Inner projections for two charged anyons with statistics parameter 2/3 in a trap

Two anyons in a plane gain the phase exp(iπα), α = 2/3, on exchange, and their wavefunction vanishes at contact. They have H = ½(p₁² + p₂² + r₁² + r₂²) + V in oscillator units, with V = 3/r at distance r. E is the lowest level with relative angular momentum α and an unexcited centre of mass.

Bounds are rounded outwards (lower ones down, upper ones up). Gaps come from the printed numbers.

Write the state as f(r) times the free r^(2/3) exp(−r²/4). On f, H = 8/3 + K + V, and means ⟨…⟩ have the weight r^(7/3) exp(−r²/2). Here Krᵏ = k rᵏ − k(k + 4/3) rᵏ⁻², so Kr = −(7/3)/r + r and Kr² = −20/3 + 2r². Its levels are 0, 2, 4, … ⟨Krᵏ⟩ = 0 and ⟨r⟩ = μ = √2 Γ(13/6)/Γ(5/3) ≈ 1.695560 give ⟨r⁻¹⟩ = (3/7)μ, ⟨r²⟩ = 10/3, ⟨r³⟩ = (13/3)μ, ⟨r⁴⟩ = 160/9 and ⟨r⁵⟩ = (247/9)μ.

Schwarz's inequality gives V ≥ |g⟩⟨g|/⟨g²/V⟩ for any g. Choosing g = (K − ε)f makes this weaker repulsion solvable: it lifts as many of K's levels above ε as the quadratic form G = ⟨fg⟩ + ⟨g²/V⟩ has negative directions. Try f = 1 + (9/7)r, with Kf = −3/r + (9/7)r and 1/V = r/3:
⟨f²⟩ = ⟨1 + (18/7)r + (81/49)r²⟩ = 1 + (18/7)μ + 270/49 = 319/49 + (18/7)μ
⟨f Kf⟩ = ⟨−3/r − 27/7 + (9/7)r + (81/49)r²⟩ = −(9/7)μ − 27/7 + (9/7)μ + 270/49 = 81/49
⟨rf²⟩ = ⟨r + (18/7)r² + (81/49)r³⟩ = μ + 60/7 + (351/49)μ = 60/7 + (400/49)μ
⟨rf Kf⟩ = ⟨−3 − (27/7)r + (9/7)r² + (81/49)r³⟩ = −3 − (27/7)μ + 30/7 + (351/49)μ = 9/7 + (162/49)μ
⟨r(Kf)²⟩ = ⟨9/r − (54/7)r + (81/49)r³⟩ = (27/7)μ − (54/7)μ + (351/49)μ = (162/49)μ.
So G ≈ 3.52164 − 15.4645ε + 7.47091ε², negative from 0.261 to 1.809. Hence E − 8/3 ≥ 1.809. This f has the exact cusp, so (K + V)f = 27/7 + (9/7)r, with mean 1.83584 and variance 0.0524. Temple's bound with the free level 2 is 1.516.

At ε = 1.813, one level must be lifted:
f = 1 + 1.3r + 0.27r²
g ≈ −3.03333/r − 3.613 − 1.0569r + 0.05049r² (used unrounded)
⟨fg⟩ ≈ ⟨−3.03333/r − 7.55633 − 6.5728r − 2.29899r² − 0.219726r³ + 0.0136323r⁴⟩ ≈ −29.9405
⟨g²/V⟩ ≈ ⟨3.06704/r + 7.30629 + 6.48854r + 2.44362r² + 0.250732r³ − 0.0355753r⁴ + 0.000849747r⁵⟩ ≈ 29.9314.
G ≈ −0.0091 < 0, so E − 8/3 ≥ 1.813. Bazley's projection on 1, 2, 4, 8 and 16 of K's eigenfunctions gives 1.769, 1.795, 1.8059, 1.8103 and 1.8121.

Building f from the first n of 1, r, r², …, with Rayleigh–Ritz in the same, encloses E − 8/3. Gaps are relative to V's shift of this level, about 1.81.
n | lower | upper | gap | time
2 | 1.809 | 1.820 | 0.61% | 8 ms
3 | 1.813472 | 1.813486 | 0.00077% | 9 ms
4 | 1.81348178 | 1.81348202 | 1.3×10⁻⁵% | 10 ms
6 | 1.81348196763 | 1.81348196799 | 2.0×10⁻⁸% | 20 ms
So 4.48014863429 ≤ E ≤ 4.48014863466.